Stark shift of 2-cyanopyridine at 8 kV/cm

Treat 2-cyanopyridine (SMILES N#Cc1ccccn1) as a rigid rotor with principal axes a, b and c, ignoring nuclear spin. Its calculated dipole (B3LYP/def2-SVPD) is 5.56 D along the a axis and 1.91 D along the b axis. With no angular momentum about the field, a state is a function of the field's direction n = (x, y, z) in the frame (a, b, c). In GHz, with its rounded rotational constants, a coupling of 0.5034 per D·kV/cm and L = −i n×∇ on the unit sphere,

H = 5.83 L_x² + 1.59 L_y² + 1.25 L_z² − 22.4x − 7.7y.

Bound its lowest eigenvalue E, and how well 8 kV/cm orients the dipole. All claims are about this model, not about experiment.

Bounds, including derived ones and any figure marked "at least", are rounded outwards (lower ones down, upper ones up), and the field term's minimum is rounded down. Gaps and percentages come from the printed bounds.

The field term alone gives E ≥ −23.6865. To use the kinetic energy, take Barta's bound E ≥ min Hψ/ψ with ψ = exp(k·n). The linear part of this local energy is (2.84k_x − 22.4)x + (7.08k_y − 7.7)y, when k_z = 0, and the rest is −5.83(n×k)_x² − 1.59(n×k)_y² − 1.25(n×k)_z². Cancelling the linear part, with k ≈ (7.89, 1.09, 0), proves E ≥ −105.9, worse than before. The better choice k = (2.3, 0.5, 0) has

Hψ/ψ ≈ −15.868x − 4.16y − 0.3125x² + 2.875xy − 6.6125y² − 9.8686z².

Add 9.869(x² + y² + z² − 1), which is zero, and complete the squares:

9.556(x + 0.1504y − 0.8302)² + 3.04(y − 0.2916)² + 0.0004z² − 16.7145.

Done in exact fractions, this gives E ≥ −16.715.

From above, k = (2.7, 0.6, 0) has |⟨n⟩| = coth 2|k| − 1/(2|k|) = 0.8192560, with |k| = 2.765863, and energy (0.8192560/2.765863)(1.42·2.7² + 3.54·0.6² − 22.4·2.7 − 7.7·0.6). Hence E ≤ −15.839.

For a convergent ladder, keep the spherical harmonics up to J, and within the rest replace the field term by its minimum, about −23.6865. That lowers H and leaves only shell J + 1 coupled; higher shells lie above 1.25(J + 2)(J + 3) − 23.6865. At J = 0 the coupled levels solve E = −22.4²/[3(−20.85 − E)] − 7.7²/[3(−16.61 − E)], the rest of shell 1 lies at −16.27, and the bound is the least of all these.

J | lower | Ritz (upper) | gap/|E| | time
0 | −28 | 0 | 176% | 7 ms
1 | −23 | −12 | 69% | 5 ms
2 | −17.6 | −15.2 | 15% | 4 ms
3 | −15.96 | −15.79 | 1.1% | 6 ms
4 | −15.8707 | −15.8637 | 0.044% | 8 ms
5 | −15.86800 | −15.86780 | 0.0013% | 10 ms
6 | −15.867942 | −15.867938 | 2.5×10⁻⁵% | 10 ms
7 | −15.867942 | −15.867941 | 6.3×10⁻⁶% | 10 ms

So the exponentials miss E by 5.3% from below and 0.18% from above, and the ladder passes them at J = 3 and J = 4. Second-order perturbation theory, −(22.4²/2.84 + 7.7²/7.08)/3 = −61.7, is too low by at least 45. Harmonic libration about the field, with quanta 7.695 and 9.826, gives half their sum less 23.6865, or −14.93, too high by at least 0.93. Taken alone, the dipole along a gives [−15.156, −15.155] and the dipole along b gives [−2.3105, −2.3104]; their sum is too low by at least 1.5.

E is concave in the field, and its slope against the relative field is −√(22.4² + 7.7²)⟨cos⟩, for the angle between dipole and field. At 7.92 and 8.08 kV/cm it is at least −15.67492 and −16.06119, against at most −15.86794 midway. So (−15.67492 + 15.86794)/0.01 ≤ √(22.4² + 7.7²)⟨cos⟩ ≤ (−15.86794 + 16.06119)/0.01, and for 2-cyanopyridine ⟨cos⟩ lies in [0.81489, 0.81587]. The last Ritz state has ⟨n⟩ = (0.799, 0.184, 0), uncertified, for a dipole along (0.946, 0.325, 0). The next eigenvalue of this H, 2.84 above E without a field, lies in [−4.902666, −4.902663] by the last row's matrices, which is 10.9652 to 10.9653 above it.

Gaps and ratios use the printed bounds unless stated. Intermediate decimals and uncertified values are each rounded from full precision. The comparisons with E use the table's best bounds, which are tighter than the worked exponentials'.